Relaxation rate of a birth–death process with mate-limited reproduction

A count n = 0, 1, 2, … rises by one at rate b(n) = (n + 1) + 2n²/(n + 3) (stimulated and spontaneous emission + mate-limited reproduction) and falls by one at rate d(n) = 6n (decay). Bound the generator's gap Δ, with no cut-off on n.

Bounds are rounded outwards (lower ones down, upper ones up), and the constant B in Hardy's inequality is rounded up. Percentages come from the printed bounds.

For any observable f, the differences f(n+1) − f(n) decay under a tridiagonal matrix whose row n is −d(n), a(n) = b(n) + d(n+1), −b(n+1). Constants drop out, so its lowest level is Δ. A positive trial vector with successive ratios v(n) gives Chen's Barta-type bound Δ ≥ inf κ(n), κ = a(n) − d(n)/v(n−1) − b(n+1)v(n).
With v = 1, κ = (3n² + 21n + 54)/[(n + 3)(n + 4)], and runs 4.5, 3.9, 3.6, 24/7, 93/28, 3.25, …. Its infimum is the limit n → ∞, so Δ ≥ 3.
With v = 6/5, κ = (2n³ + 31n² + 125n + 240)/[5(n + 3)(n + 4)], and runs 4, 3.98, 4.2, 158/35, 341/70, 5.25, …. Its least value is at n = 1, so Δ ≥ 3.98.

From π(n+1)/π(n) = b(n)/d(n+1), the equilibrium π runs 0.82, 0.14, 0.029, 0.0073, 0.0021, …, with median 0. Hardy's inequality gives Δ ≥ 1/(4B), where B is the largest product of a tail's probability and the resistance Σ1/(πb) between it and the median. From the unrounded π, the largest is 0.1764 × 1.214 for n ≥ 1. So Δ ≥ 1/(4 × 0.215) ≥ 1.16.

To force κ ≥ x, take p(n) = b(n+1)v(n) from the pivots p(n) = a(n) − x − b(n)d(n)/p(n−1):
n | b | d | a | p at x = 4.1, rounded down | at 4.2, up
0 | 1 | 0 | 7 | 2.9 | 2.8
1 | 2.5 | 6 | 14.5 | 5.22 | 4.95
2 | 4.6 | 12 | 22.6 | 7.92 | 7.25
3 | 7 | 18 | 31 | 10.9 | 9.43
4 | 67/7 | 24 | 277/7 | 14.3 | 11.1
5 | 12.25 | 30 | 48.25 | 18.4 | 11
6 | 15 | 36 | 57 | – | 3.71
7 | 17.8 | 42 | 65.8 | – | −139
As p(5) ≥ (6/5)b(6), continue with v = 6/5. Then κ(6 + j) − 4.1 ≥ (4j³ + 93j² + 647j + 1386)/[10(j + 9)(j + 10)] ≥ 0, so Δ ≥ 4.1. The pivot −139 shows that a finite block has a level at or below 4.2, so Δ ≤ 4.2.

The same two tests, with x optimized:
pivots kept | tail v | Δ ≥ | Δ ≤ | width over the best upper bound | seconds
3 | 10/9 | 4.124 | 4.75 | 15% | 0.06
5 | 11/10 | 4.138 | 4.32 | 4.4% | 0.06
8 | 21/20 | 4.15152 | 4.178 | 0.64% | 0.05
10 | 21/20 | 4.15177 | 4.1593 | 0.18% | 0.06
13 | 21/20 | 4.15196 | 4.1531 | 0.027% | 0.06
15 | 21/20 | 4.15199 | 4.15229 | 0.0072% | 0.05
18 | 21/20 | 4.15201 | 4.15205 | <0.001% | 0.04

So 4.15201 ≤ Δ ≤ 4.15205, a width of under 0.001% of the upper bound. Hardy reaches 28% of that bound, and v = 6/5 reaches 96%. The test function n has ⟨b⟩/Var n ≈ 1.384/0.3315, about 1.01 times that bound (uncertified).